Quantum bond vibrations in the cation of sesquifulvalene, C₁₂H₁₀⁺

In a Su–Schrieffer–Heeger model without Coulomb terms, 11 π electrons in all, each of spin ½, move on 12 carbon atoms, bonded along 1–2–3–4–5–6–7–8–9–10–11–12–6, 1–5. The one-electron matrix h has −t on each of the 13 bonds, and each t is the coordinate of its own untruncated oscillator, with the potential (t − 1)²/κ and the quantum ω. In units of an unstrained bond's hopping, κ = 0.4 and ω = 0.1. Enclose the ground energy E, counted from the free oscillators' zero-point energy.

Bounds are rounded outwards (lower ones down, upper ones up), and both terms of a bond's energy are rounded so as to lower it. The tables' gaps come from the printed numbers.

At t = 1, det(x + h) = (x² + x − 1)(x³ + x² − 2x − 1)(x⁷ − 2x⁶ − 7x⁵ + 14x⁴ + 11x³ − 23x² − x + 5). The occupied Hückel levels are −2.284, −1.893, −1.354, −1.247, −0.618, −0.570, the last singly, which before rounding give −15.360. A Lewis structure that doubles 1–2, 3–4, 5–6, 7–8, 9–10, at t = 1.4, gives E ≤ −5·2.4 = −12.

At any geometry the electrons' energy is at least −tr|X| − μ, with X = h − μ, and tr|X| ≤ tr(A + XA⁻¹X)/2 for every matrix A > 0. That is quadratic in the t's, so H lies above a set of softened harmonic oscillators. For μ = 0 and a diagonal A, each atom adds −A/2. A bond gains −ct², with c the mean of 1/A on its two atoms, and its ground energy is −c/(1 − κc) + (ω/2)(√(1 − κc) − 1).
A = 1.9, as in McClelland's bound, gives E ≥ −12·0.95 − 13(0.6667 + 0.0056) = −20.1399. Better, take A = 1.8 on the ten atoms with two bonds and 2.2 on the two atoms with three bonds:
eight bonds of type 2–2: c = 5/9, 1 − κc = 7/9, energy −0.7143 − 0.006
four bonds of type 2–3: c = 50/99, 1 − κc = 79/99, energy −0.633 − 0.0054
one bond of type 3–3: c = 5/11, 1 − κc = 9/11, energy −0.5556 − 0.0048
So E ≥ −(10·1.8 + 2·2.2)/2 − 8·0.7203 − 4·0.6384 − 1·0.5604 = −20.0764.

From above, relaxing the bonds to t = 1 + κp, with p the bond order, moves the levels to −2.79, −2.36, −1.66, −1.57, −0.86, −0.64, at an elastic cost of 1.890. From the unrounded levels, that determinant gives E ≤ −17.242, and mixing in states with one phonon and one electron–hole pair gives E ≤ −17.278 (40 ms). The tables give upper minus lower bound relative to the upper bound's gain over Hückel, here 1.918. The choice A = |X|, with μ at the Fermi level, makes the inequality exact at one geometry, but here μ lies on the half-filled level, so |X| is singular. The first two rows are worked above, and the last bound is a separate certificate with a full matrix A.
A | E ≥ | gap
a number | −20.1399 | 149%
by number of bonds | −20.0764 | 146%
optimized (30 ms) | −17.560 | 15%

The optimized A leaves frequencies of 0.30, 0.31, 0.66, 0.70, 0.70, 0.76, 0.77, 0.81, 0.84, 0.85, 0.86, 0.87, 0.89 times ω. Against the determinant it loses 0.318, 42% of that in the potential's minimum and 58% in zero-point energy, while the phonon admixture gains 0.036. Uncertified:
bonds | relaxed t | mean t in the lower bound
1–2, 3–4 | 1.32 | 1.27
1–5, 4–5 | 1.18 | 1.20
2–3 | 1.15 | 1.20
5–6 | 1.19 | 1.18
6–7, 6–12 | 1.22 | 1.22
7–8, 11–12 | 1.26 | 1.27
8–9, 10–11 | 1.25 | 1.25
9–10 | 1.25 | 1.26

one change | range of relaxed t | E ≥, optimized A | E ≤ | gap
ω = 0.03 | as above | −17.422 | −17.254 | 8.9%
ω = 0.3 | as above | −17.877 | −17.333 | 28%
ω = 0.5 | as above | −18.143 | −17.377 | 38%
ω = 1 | as above | −18.721 | −17.460 | 60%
κ = 0.1 | 1.04 to 1.08 | −15.959 | −15.841 | 25%
κ = 0.2 | 1.08 to 1.16 | −16.500 | −16.320 | 19%
κ = 0.3 | 1.12 to 1.24 | −17.032 | −16.799 | 16%
κ = 1.2 | 1.37 to 2.01 | −21.772 | −21.123 | 11%
κ = 1.5 | 1.42 to 2.29 | −23.361 | −22.574 | 11%